A band-filling lower bound for the Kondo lattice model on the breathing kagome lattice at n = 1

Spin-½ electrons move on an infinite two-dimensional lattice with sites A, B and C in each cell. Each site i also has a localized spin ½, labelled i′. Each cell's bonds, with the far end's cell offset in brackets, are of two types:
  α (up triangles): A–B, A–C, B–C, with t = 1
  β (down triangles): B–A(1,0), C–A(0,1), B–C(1,−1), with t = 0.8
Each site has four bonds.

  H = −Σ_bonds t T_ij + Σ_sites J_K S_i·S_i′,

with T_ij = Σ_σ (c†_iσ c_jσ + h.c.), n_i = n_i↑ + n_i↓ and S_i the spin at i. Here J_K = 1. There is n = 1 electron per site, and e is the ground-state energy per site. How well does Pauli's principle for composite fermions bound e?

Bounds are rounded outwards (lower ones down, upper ones up). Gaps and percentages come from the printed numbers.

All sites are equivalent, so a ground state averaged over lattice symmetries and spin rotations has ⟨n_iσ⟩ = 1/2. Let F_i = (S_i′·σ)c_i, with σ the Pauli matrices, and y = S_i·S_i′. Summed over spin, c†F = 2y and F†F = (3/4)n_i − 2y. The mean anticommutators are 1 for c and 3/4 − 2⟨y⟩ for F, with no cross term, and ⟨y⟩ ≥ −3/4 makes the latter at most 9/4. For any μ and λ, H − (μ − 3λ/4)N is a quadratic form in (c, F), and each level ε of the hopping matrix gives it the block [[ε − μ, 0.25 + λ/2], [0.25 + λ/2, λ]]. Since 0 ≤ A†A ≤ {A, A†} for any sum A of these operators, the matching block of occupations lies between 0 and diag(1, 9/4). Its least energy f is the sum of the negative eigenvalues of that diagonal matrix times the form's block. They solve E² − τE + D = 0, with τ the product's trace and D its determinant. With both spins,
  e ≥ μ − 0.75λ + 2 avg f(ε),
where avg is the mean over the levels.

At wave vector k the levels solve ε³ − (4.92 + 1.6 cos k₁ + 1.6 cos k₂ + 1.6 cos(k₁ − k₂))ε + 3.024 + 2.88 cos k₁ + 2.88 cos k₂ + 2.88 cos(k₁ − k₂) = 0. Let w sum the products of t over the walks of j steps from A to each site. By j:
    1: 1 on B, C; 0.8 on B(−1,0), C(0,−1). Σw² = 3.28.
    2: 3.28 on A; 1 on B, C; 0.8 on A(−1,0), C(−1,0), B(−1,1), A(0,−1), B(0,−1), A(0,1), C(1,−1), A(1,0); 0.64 on B(−1,0), C(0,−1). Σw² = 18.6976.
    3: 5.56 on B, C; 4.736 on B(−1,0), C(0,−1); 3.024 on A; 1.44 on 10 sites; 0.8 on 6 sites; 0.64 on 6 sites. Σw² ≈ 142.86.
    4: 18.6976 on A; 10.888 on B, C; 9.088 on B(−1,0), C(0,−1); 7.84 on 4 sites; 7.2 on 4 sites; 3.904 on A(−1,1), A(1,−1); 2.88 on 4 sites; 2.304 on 4 sites; 2.24 on C(0,1), B(1,0); 1.664 on B(−2,0), C(0,−2); 1.28 on A(−1,−1), A(1,1); 0.64 on 16 sites. Σw² ≈ 1315.4.
The moment M_j = avg ε^j is (−1)^j w at the start, and M_2j = Σw². These and longer walks give M_1 = 0, M_2 = 3.28, M_3 = −3.024, M_4 = 18.6976, M_5 = −36.3168, M_6 ≈ 142.86, M_7 ≈ −382.40 and M_8 ≈ 1315.4. Numbers marked ≈ are rounded from exact fractions, which the later steps use.

A site's |t| add up to 3.6, so x = ε/3.6 lies in [−1, 1], and any polynomial p(x) ≤ f there gives a bound. It suffices that p ≤ 0, p ≤ τ and p² − τp + D ≥ 0, which exact root isolation confirms. The mean of x^j is M_j/3.6^j, shown rounded where it is long.
  μ = −0.1, λ = 0: τ = ε + 0.1, D = −0.140625, p = −1.65x² + 1.708x − 0.514, and −0.1 + 2(−0.514 − 1.65 × 41/162) gives e ≥ −1.9632.
  μ = 0.6, λ = 0.1: τ = ε − 0.375, D = 0.225ε − 0.3375, p = −0.845x⁴ − 1.871x³ − 1.545x² + 2.94x − 0.806, and 0.525 + 2(−0.806 − 1.545 × 41/162 − 1.871 × (−7/108) − 0.845 × 0.11132) gives e ≥ −1.8147.
  μ = 0.5, λ = 0.1: τ = ε − 0.275, D = 0.225ε − 0.315, p = 0.962x⁶ + 1.583x⁵ − 0.474x⁴ − 2.38x³ − 1.842x² + 2.87x − 0.72, and 0.425 + 2(−0.72 − 1.842 × 41/162 − 2.38 × (−7/108) − 0.474 × 0.11132 + 1.583 × (−0.060061) + 0.962 × 0.065631) gives e ≥ −1.8083.
For the last, with each entry rounded from its exact value:
ε | τ | D | roots | f | p
−3.6 | −3.875 | −1.125 | −4.146, 0.271 | −4.146 | −4.147
−2.7 | −2.975 | −0.923 | −3.258, 0.283 | −3.258 | −3.259
−1.8 | −2.075 | −0.720 | −2.378, 0.303 | −2.378 | −2.382
−0.9 | −1.175 | −0.518 | −1.516, 0.341 | −1.516 | −1.519
0 | −0.275 | −0.315 | −0.715, 0.440 | −0.715 | −0.720
0.9 | 0.625 | −0.113 | −0.146, 0.771 | −0.146 | −0.155
1.8 | 1.525 | 0.090 | 0.061, 1.464 | 0 | −0.008
2.7 | 2.425 | 0.293 | 0.127, 2.298 | 0 | −0.211
3.6 | 3.325 | 0.495 | 0.156, 3.169 | 0 | −0.001

Upper bounds come from trial states. Uncorrelated sites, filled at random so as to minimize just the on-site terms, have energy −0.75. A Fermi sea among frozen local spins (hardly any net spin) gives e ≤ −1.5763. Separate strips holding 5/6 of the bonds, in matrix-product states of bond dimension 120, give e ≤ −1.5338. A gap is the distance from a lower bound to −1.5763, relative to the energy −0.75 + 1.5763 = 0.8263 gained over the uncorrelated sites.

Higher degrees use longer walks:
highest degree allowed | μ | λ | lower bound | gap | seconds
2 | −0.1 | 0 | −1.9632 | 47% | 0.1
4 | 0.6 | 0.1 | −1.8147 | 29% | 0.1
6 | 0.5 | 0.1 | −1.8083 | 28% | 0.1
8 | 0.34 | 0.05 | −1.7703 | 23% | 0.2
12 | 0.37 | 0.05 | −1.7686 | 23% | 0.3
16 | 0.36 | 0.05 | −1.7679 | 23% | 0.4
24 | 0.36 | 0.05 | −1.7677 | 23% | 0.8

Bounding the two parts of H separately gives −1.5653 for the free band (at degree 24) and −0.75 for the on-site term, or −2.3153 together, a gap of 89%. The table's last row closes 74% of that. With λ = 0, which leaves out the identity for F†F, degree 24 gives −1.8018 in place of −1.7677.

Anderson's bound instead spreads one cell of H − μN over equivalent terms of an operator h on the sites A00 B00 C00 A01, numbered from 1, and takes its lowest level over all particle numbers. Sites are named by position, so B10 is site B of cell (1,0). The best weights, at μ = −0.05, round to
  h = −0.16 T_12 − 2.84(T_13 + T_23)/2 − 2.4 T_34 + 2.88 S_3·S_3′ + 0.12 S_4·S_4′ − 0.32(n_1 + n_2)/2 + 0.1 n_3 + 0.37 n_4.
With 0, 1, 2, … electrons the lowest levels are about 0.00, −4.30, −6.28, −6.358, −6.358, −6.358, −6.355, −4.19, 0.30. The proved minimum gives e ≥ [−6.3585 − 0.05 × 3]/3 = −2.1695. A separate certificate, not shown, has less rounded coefficients, and its own minimum over all particle numbers gives −2.1690.
Below, J_K varies, and new upper bounds are from mean-field states or uncorrelated sites.
J_K | separate parts | degree 24 | cluster | upper bound
0.25 | −1.7528 | −1.5849 | −2.1047 | −1.5606
0.5 | −1.9403 | −1.6271 | −2.1179 | −1.5635
1 | −2.3153 | −1.7677 | −2.1690 | −1.5763
2 | −3.0653 | −2.2003 | −2.4009 | −1.6255
4 | −4.5653 | −3.3940 | −3.4186 | −3.0000
The cluster never beats the degree-24 bound here.

Result: −1.7677 ≤ e ≤ −1.5763, a gap of 23%. The lower bound comes from band filling at degree 24, by a separate certificate that is not shown.